16 s and d bosons between the U(5), O(6) and SU(3) limits: the lowest L = 8 level

In the interacting boson model of a nucleus, 16 bosons occupy one s and five d states. With n_d the number of d bosons, d̃_m = (−1)^m d_(−m) and T_k = [d† × d̃] coupled to rank k,
H = 130 n_d − Q·Q, Q = d†s + s†d̃ − 0.2 (√7/2) T₂,
in units of the quadrupole strength. Bound E, the lowest energy with angular momentum L = 8.

After allowing for any numerical error, bounds are rounded outwards (lower ones down, upper ones up), and gaps come from the printed numbers. In the pair matrices, diagonal elements are rounded down, and the others away from zero.

Q = 0.8 Q′ + 0.2 Q″ mixes generators of O(6) and SU(3), so Q·Q = 0.8 Q′·Q′ + 0.2 Q″·Q″ − 0.28 T₂·T₂. In the labels σ of O(6) and τ of O(5), Q′·Q′ = σ(σ + 4) − τ(τ + 3), while Q″·Q″ = C/2 − 3L(L + 1)/8 with the SU(3) Casimir C = λ² + μ² + λμ + 3λ + 3μ, and T₂·T₂ = [4n_d(n_d + 5) − 4τ(τ + 3) + L(L + 1)]/14. So at L = 8, H = f − 0.8 σ(σ + 4) − 0.1 C, with f = 130.4 n_d + 0.08 n_d² + 0.72 τ(τ + 3) + 6.84, and E is at least the sum of the parts' minima. This L allows τ = 4, 5, 6, 7, 8, … with n_d = τ, τ + 2, …, and f is least at n_d = 4, τ = 4. With σ ≤ 16 and C ≤ 32·35 (at λ = 32, μ = 0), E ≥ 549.88 − 256 − 112 ≥ 181.88. The first two parts both conserve τ, and together are tridiagonal in n_d, since σ(σ + 4) = 16·20 − P†P with P = d̃·d̃ − s². At τ = 4 the diagonal is (399.48, 649.08, 912.12, 1188.6, 1478.52, 1781.88, 2098.68) and the off-diagonal −0.8·(√3432, √5400, √5712, √4560, √2520, √552), with no eigenvalue below 390.75. Next, τ = 5 has none below 513.47, τ = 6 none below 639.62 and τ = 7 none below 769.12, nor do the remaining τ. So E ≥ 390.75 − 112 ≥ 278.75.

H is also a sum over 120 pairs, once one-body terms are shared among 15 partners. On the pair states (s², d²) of spin 0, (sd, d²) of spin 2 and d² of spin 4, the pair Hamiltonian, rounded so that its lowest eigenvalues can only fall, is [−0.6667, −4.4722; −4.4722, 17.0506], [6.262, 0.7484; 0.7484, 17.2206] and 17.1506, with lowest eigenvalues ≥ −1.7316, 6.2111 and 17.1506. So E ≥ 120·(−1.7316) ≥ −207.80. Fixing ⟨L·L⟩ = 72 gives 11.87. That optimum is no state, since its unrounded moments give ⟨|d†s − s†d̃|²⟩ ≈ −31.

Squares of one-body operators can't be negative, so they can be subtracted from H first, as can any multiple of L·L − 72, which vanishes in this sector. The best choice, rounded, is O₁†·O₁ + 1.95 (L·L − 72), with O₁ = −0.3 d†s + 2.4 s†d̃. The pair matrices become [0.4433, −1.2522; −1.2522, 39.2926], [0.388, 0.7484; 0.7484, 27.7626] and 0.3926, with lowest eigenvalues ≥ 0.4029, 0.3675 and 0.3926. So E ≥ 120·0.3675 ≥ 44.10. Unrounded, the bound is 48.90. Reoptimized, it falls to 11.87 without the squares of rank 2, while any other one kind can be left out to these digits.

The lowest L = 8 states of the three symmetry limits, and diagonalization (602 states), give upper bounds. The relaxations' moments are uncertified.
source | bound on E | ⟨n_d⟩ | ⟨n_d²⟩ | ⟨Q·Q⟩
U(5) vibrator | ≤ 359.49 | 4.00 | 16.00 | 160.52
O(6) γ-soft rotor | ≤ 730.81 | 7.88 | 65.74 | 293.90
SU(3) rotor | ≤ 1098.73 | 10.71 | 118.09 | 293.53
diagonalization | ≤ 344.70 | 4.12 | 17.21 | 191.01
with squares (30 ms) | ≥ 48.90 | 1.13 | 17.69 | 98.07
pairs and L·L (20 ms) | ≥ 11.87 | 1.47 | 23.59 | 179.80
So 278.75 ≤ E ≤ 344.70, with the lower bound from the tridiagonal matrices. Relative to the quadrupole energy 191.01, the gaps are 85% for the separate Casimirs, 35% for the tridiagonal bound, 174% for pairs with ⟨L·L⟩ fixed and 155% with squares. Those last two fix only the mean of L·L, and mixing 3/44 of the true L = 32 level into the L = 0 one meets that at the energy (3/44)·2058.08 + (41/44)·(−91.35) ≈ 55.20, which no positivity condition could exclude.

Two lower bounds and the upper bound, for even L up to 8:
L | tridiagonal | with squares | E ≤
0 | −182.91 | −91.40 | −91.35
2 | −74.25 | −79.75 | 10.47
4 | 38.98 | −52.47 | 117.20
6 | 156.68 | −9.58 | 228.66
8 | 278.75 | 48.90 | 344.70
E(2) − E(0) lies between 17.10 and 101.87, and the ratio [E(4) − E(0)]/[E(2) − E(0)] between 1.27 and 12.20.